Bounds on the charge dispersion of a superconducting island with Josephson energy −6 cos φ + cos 2φ − 1.6 cos 3φ + 0.4 cos 4φ

A superconducting island has H = 4(n − g)² + V in units of its charging energy e²/2C, with V = −6 cos φ + cos 2φ − 1.6 cos 3φ + 0.4 cos 4φ. The phase φ has period 2π, and n = −i d/dφ counts Cooper pairs, with no cut-off. The offset charge is g. V has a local minimum of −6.20 at φ = 0; a local maximum of 9.00 at φ = π. Bound the charge dispersion, Δ, which is the ground energy at g = ½ minus that at g = 0.

Bounds, including derived ones, are rounded outwards (lower ones down, upper ones up). Percentages and the relative width of Δ's interval come from the printed numbers, and keep two significant digits.

Gauging g away makes ψ periodic at g = 0 and antiperiodic at g = ½. Let E₀ be the lowest periodic level, and E₊ and E₋ the lowest even and odd antiperiodic ones, so that Δ = min(E₊, E₋) − E₀. In z = cos φ, V = 3.2z⁴ − 6.4z³ − 1.2z² − 1.2z − 0.6. Each of these states has the sign of a known function G, so μₜ = ∫zᵗ Gψ dφ are moments of a positive measure (Handy and Bessis). Write (H − E)Gh = GR, with primes for d/dz. Then ∫GRψ = 0 for h = zᵗ is their recursion, and their Hankel minors are nonnegative.
For E₀, with G = 1 and μ₀ = 1:
  R = (4z² − 4)h″ + 4zh′ + (3.2z⁴ − 6.4z³ − 1.2z² − 1.2z − 0.6 − E)h
  3.2μₜ₊₄ − 6.4μₜ₊₃ − 1.2μₜ₊₂ − 1.2μₜ₊₁ + [0.2(20t² − 3) − E]μₜ − 4t(t − 1)μₜ₋₂ = 0
  μ₄ = (3 + 5E + 6μ₁ + 6μ₂ + 32μ₃)/16
  μ₅ = (6 + 10E − 5μ₁ + 5Eμ₁ + 18μ₂ + 70μ₃)/16
  μ₆ = (425 + 175E − 62μ₁ + 80Eμ₁ − 310μ₂ + 40Eμ₂ + 1264μ₃)/128
  μ₂μ₄ − μ₃² = (3μ₂ + 5Eμ₂ + 6μ₁μ₂ + 6μ₂² + 32μ₂μ₃ − 16μ₃²)/16 ≥ 0
For E₊, with G = cos(φ/2) and μ₀ = 1:
  R = (4z² − 4)h″ + (8z − 4)h′ + (3.2z⁴ − 6.4z³ − 1.2z² − 1.2z + 0.4 − E)h
  3.2μₜ₊₄ − 6.4μₜ₊₃ − 1.2μₜ₊₂ − 1.2μₜ₊₁ + [0.4(10t² + 10t + 1) − E]μₜ − 4tμₜ₋₁ − 4t(t − 1)μₜ₋₂ = 0
  μ₄ = (−2 + 5E + 6μ₁ + 6μ₂ + 32μ₃)/16
  μ₅ = (16 + 10E − 30μ₁ + 5Eμ₁ + 18μ₂ + 70μ₃)/16
  μ₆ = (570 + 175E − 142μ₁ + 80Eμ₁ − 670μ₂ + 40Eμ₂ + 1264μ₃)/128
  μ₂μ₄ − μ₃² = (−2μ₂ + 5Eμ₂ + 6μ₁μ₂ + 6μ₂² + 32μ₂μ₃ − 16μ₃²)/16 ≥ 0
For E₋, with G = sin(φ/2) and μ₀ = 1:
  R = (4z² − 4)h″ + (8z + 4)h′ + (3.2z⁴ − 6.4z³ − 1.2z² − 1.2z + 0.4 − E)h
  3.2μₜ₊₄ − 6.4μₜ₊₃ − 1.2μₜ₊₂ − 1.2μₜ₊₁ + [0.4(10t² + 10t + 1) − E]μₜ + 4tμₜ₋₁ − 4t(t − 1)μₜ₋₂ = 0
  μ₄ = (−2 + 5E + 6μ₁ + 6μ₂ + 32μ₃)/16
  μ₅ = (−24 + 10E − 30μ₁ + 5Eμ₁ + 18μ₂ + 70μ₃)/16
  μ₆ = (−70 + 175E − 782μ₁ + 80Eμ₁ − 670μ₂ + 40Eμ₂ + 1264μ₃)/128
  μ₂μ₄ − μ₃² = (−2μ₂ + 5Eμ₂ + 6μ₁μ₂ + 6μ₂² + 32μ₂μ₃ − 16μ₃²)/16 ≥ 0

An h with R > 0 contradicts this, and so excludes E. For G = 1 and E = −2.678,
  h = −z⁶ − 100z⁵ + 370z⁴ + 1340z³ + 1914z² + 6724z + 7380
  h′ = −6z⁵ − 500z⁴ + 1480z³ + 4020z² + 3828z + 6724
  h″ = −30z⁴ − 2000z³ + 4440z² + 8040z + 3828
  R = −3.2z¹⁰ − 313.6z⁹ + 1825.2z⁸ + 2041.2z⁷ − 2921.278z⁶ − 2992.6z⁵ + 1246.46z⁴ + 1426.92z³ − 83.508z² − 147.528z + 23.64
R is positive for −1 < z < 1, with minimum 1.0 at z ≈ 0.901. As h > 0 too, the local energy E + R/h exceeds E, and E₀ > −2.678 (Barta).
For G = 1 and E = −2.671,
  h = z⁶ + 100z⁵ − 370z⁴ − 1340z³ − 1912z² − 6720z − 7371
  h′ = 6z⁵ + 500z⁴ − 1480z³ − 4020z² − 3824z − 6720
  h″ = 30z⁴ + 2000z³ − 4440z² − 8040z − 3824
  R = 3.2z¹⁰ + 313.6z⁹ − 1825.2z⁸ − 2041.2z⁷ + 2927.671z⁶ + 2991.9z⁵ − 1243.07z⁴ − 1482.34z³ + 117.448z² + 208.08z + 30.659
R is positive for −1 < z < 1, with minimum 0.75 at z ≈ 0.615. Here h < 0, so the local energy E + R/h is below E, and E₀ < −2.671.
For G = cos(φ/2) and E = −2.621,
  h = −z⁶ − 1000z⁵ + 800z⁴ + 15000z³ + 15000z² + 55900z + 114280
  h′ = −6z⁵ − 5000z⁴ + 3200z³ + 45000z² + 30000z + 55900
  h″ = −30z⁴ − 20000z³ + 9600z² + 90000z + 30000
  R = −3.2z¹⁰ − 3193.6z⁹ + 8961.2z⁸ + 44081.2z⁷ − 47931.021z⁶ − 59077z⁵ + 58472.8z⁴ + 16043z³ − 17301z² − 1062.1z + 1639.88
R is positive for −1 < z < 1, with minimum 74 at z ≈ 0.906. Also h > 0, so E₊ > −2.621.
For G = cos(φ/2) and E = −2.615,
  h = z⁶ + 200z⁵ − 140z⁴ − 3200z³ − 3180z² − 11900z − 24210
  h′ = 6z⁵ + 1000z⁴ − 560z³ − 9600z² − 6360z − 11900
  h″ = 30z⁴ + 4000z³ − 1680z² − 19200z − 6360
  R = 3.2z¹⁰ + 633.6z⁹ − 1729.2z⁸ − 9585.2z⁷ + 10403.015z⁶ + 10859z⁵ − 9398.1z⁴ − 3968z³ + 2544.3z² + 213.5z + 46.85
R is positive for −1 < z < 1, with minimum 10 at z ≈ 0.717. Here h < 0, so the local energy E + R/h is below E, and E₊ < −2.615.
Together these prove 0.05 < E₊ − E₀ < 0.063. The table has the best bounds found as more moments are used, each with an exactly checked h. Diagonalization guides the search for E.

moments up to | E₀ | E₊ | E₋ | Δ | seconds
z⁴ | [−6.3, 9.1] | [−5.3, 10.1] | [−5.3, 10.1] | ≤ 16.4 | 0.06
z⁶ | [−3.6, −1.6] | [−3.01, −1.9] | [0.8, 3.2] | ≤ 1.7 | 0.06
z⁸ | [−2.719, −2.630] | [−2.642, −2.600] | [2.24, 2.47] | ≤ 0.119 | 0.07
z¹⁰ | [−2.6769, −2.6722] | [−2.6199, −2.6161] | [2.3400, 2.3434] | [0.0523, 0.0608] | 0.09
z¹² | [−2.67461, −2.67448] | [−2.617820, −2.617762] | [2.34120, 2.34162] | [0.056660, 0.056848] | 0.1
z¹⁶ | [−2.67454311, −2.67454303] | [−2.61779528, −2.61779522] | [2.34143075, 2.34143100] | [0.05674775, 0.05674789] | 0.2

The last interval for Δ has a width of 2.5×10⁻⁶ times its midpoint. At g = ½ the ground state is even about φ = 0 in this gauge, and the first excitation energy lies in [4.95922597, 4.95922628].

The same method gives Δ as the capacitance is scaled, with V and the unit of energy kept. The semiclassical estimate is 2ω exp(−S)/√(eπ), where ω is a well's harmonic quantum and S the action under the barrier at ω/2 above the minimum.

factor | Δ | ω | S | estimate | against the nearer bound
0.5 | [0.43503, 0.43523] | 12.65 | 1.650 | 1.66 | 280% above
1 | [0.05674775, 0.05674789] | 8.944 | 3.720 | 0.148 | 160% above
2 | [0.00308244, 0.00308267] | 6.325 | 6.634 | 0.00569 | 85% above
3 | [0.000320831, 0.000320915] | 5.164 | 8.848 | 5.08×10⁻⁴ | 58% above